³¹Si in Elliott's model with Majorana exchange and pairing: Casimir bounds

³¹Si is modelled as six protons and nine neutrons in the sd shell, a finite basis of six oscillator orbitals, outside ¹⁶O. In MeV,
H = −0.02 Q·Q − 0.5 M − 0.4 P,
where Q = Σ √(16π/5) r²Y₂ is Elliott's quadrupole operator within the shell (oscillator length 1), M sums the exchange of positions over all pairs, and P is isovector pairing, which has the eigenvalue 6 on one fully coherent L = S = 0 pair. Bound the ground-state energy E.

After allowing for any numerical error, bounds are rounded outwards (lower ones down, upper ones up). Gaps come from the printed numbers.

E is at least the sum of the terms' separate minima, which group theory bounds. Q·Q = 4C − 3L(L + 1) ≤ 4C, with the SU(3) Casimir C = λ² + μ² + λμ + 3λ + 3μ. The orbital symmetry is a Young diagram of 15 boxes, with at most four columns (for the four spin–isospin states), the first two holding at least 9. Its greatest C comes from giving its rows to orbitals (n_z, n_x, n_y) in an extreme order, with λ = Σ(n_z − n_x) and μ = Σ(n_x − n_y). For [4 4 4 2 1],
4·(2,0,0) + 4·(1,1,0) + 4·(0,2,0) + 2·(1,0,1) + (0,1,1) = (14, 13, 3), so (λ, μ) = (1, 10) and C = 144.
Another order gives 4·(2,0,0) + 4·(1,1,0) + 4·(1,0,1) + 2·(0,2,0) + (0,1,1) = (16, 9, 5), so (λ, μ) = (7, 4) and C = 126.
M is fixed by the diagram, as pairs in a row minus pairs in a column: 19 − 22 = −3.
The best eight of the 13 diagrams are:
diagram | quanta | (λ, μ) | C | M | −0.08 C − 0.5 M
[4 4 4 2 1] | (14, 13, 3) | (1, 10) | 144 | −3 | −10.02
[4 4 3 3 1] | 4·(2,0,0) + 4·(1,1,0) + 3·(1,0,1) + 3·(0,2,0) + (0,1,1) = (15, 11, 4) | (4, 7) | 126 | −5 | −7.58
[4 4 4 1 1 1] | 4·(2,0,0) + 4·(1,1,0) + 4·(1,0,1) + (0,2,0) + (0,1,1) + (0,0,2) = (16, 7, 7) | (9, 0) | 108 | −6 | −5.64
[4 4 3 2 2] | 4·(2,0,0) + 4·(1,1,0) + 3·(0,2,0) + 2·(1,0,1) + 2·(0,1,1) = (14, 12, 4) | (2, 8) | 114 | −7 | −5.62
[4 4 3 2 1 1] | 4·(2,0,0) + 4·(1,1,0) + 3·(1,0,1) + 2·(0,2,0) + (0,1,1) + (0,0,2) = (15, 9, 6) | (6, 3) | 90 | −9 | −2.7
[4 3 3 3 2] | 4·(2,0,0) + 3·(1,1,0) + 3·(1,0,1) + 3·(0,2,0) + 2·(0,1,1) = (14, 11, 5) | (3, 6) | 90 | −10 | −2.2
[4 4 2 2 2 1] | 4·(2,0,0) + 4·(1,1,0) + 2·(1,0,1) + 2·(0,2,0) + 2·(0,1,1) + (0,0,2) = (14, 10, 6) | (4, 4) | 72 | −12 | 0.24
[4 3 3 3 1 1] | 4·(2,0,0) + 3·(1,1,0) + 3·(1,0,1) + 3·(0,2,0) + (0,1,1) + (0,0,2) = (14, 10, 6) | (4, 4) | 72 | −12 | 0.24

The SO(5) quasi-spin Casimir gives P = (15 − v)(15 − v)/8 + [t(t + 1) − T(T + 1)]/2, when v nucleons of isospin t are unpaired. For T ≥ 3/2, its greatest values are 23 at (v, t, T) = (1, 1/2, 3/2), 41/2 at (1, 1/2, 5/2), 18 at (3, 3/2, 3/2), 17 at (1, 1/2, 7/2) and 33/2 at (3, 1/2, 3/2). Together, E ≥ −10.02 − 0.4·23 = −19.22 MeV.

The density-matrix conditions DQG (⟨O†O⟩ ≥ 0 for O quadratic in the nucleon operators) and T1, T2 (⟨O†O + OO†⟩ ≥ 0 for cubic O), averaged over isospin with ⟨T²⟩ ≥ 15/4, treat the terms together. The caps Q·Q ≤ 576, M ≤ −3 and P ≤ 23 can be added to them. Gaps to the best upper bound are shares of the quadrupole energy's cap, 11.52 MeV, and the relaxations' means are uncertified.
method | bound | gap | ⟨Q·Q⟩ | ⟨M⟩ | ⟨P⟩ | time
separate minima | ≥ −19.22 | 33% | – | – | – | –
DQG | ≥ −25.72 | 89% | 767.69 | −0.03 | 25.94 | 80 ms
DQG, caps | ≥ −19.22 | 33% | 576.00 | −3.00 | 23.00 | 80 ms
DQG, T1, T2 | ≥ −19.21 | 33% | 580.64 | −1.37 | 20.69 | 0.7 s
DQG, T1, T2, caps | ≥ −18.49 | 26% | 555.81 | −3.00 | 22.17 | 0.8 s
Hartree–Fock | ≤ −12.71 | – | 511.29 | −3.01 | 10.00 | 0.1 s
diagonalization | ≤ −15.45 | – | 488.31 | −3.24 | 18.28 | 3 s

The DQG optimum exceeds Q·Q's cap by 191.69, M's cap by 2.97 and P's cap by 2.94. Adding one cap alone raises its bound to −22.03 for Q·Q, −22.97 for M and −24.91 for P. With T1 and T2, the optimum exceeds Q·Q's cap by 4.64 and M's cap by 1.63. Bounding only the mean of T² admits states of lower isospin, for which these caps needn't hold. In the best trial state, the terms fall short of their caps by 0.02·(576 − 488.31) ≈ 1.75 MeV (Q·Q), 0.5·(−3 − (−3.24)) ≈ 0.12 MeV (M) and 0.4·(23 − 18.28) ≈ 1.89 MeV (P). In all, −18.49 ≤ E ≤ −15.45 MeV, with the lower bound from the row for DQG, T1, T2 and caps, whose own certificate isn't printed. Since no other term can pass its cap, the ground state has ⟨Q·Q⟩ ≥ (15.45 − 0.5·(−3) − 0.4·23)/0.02 ≥ 387.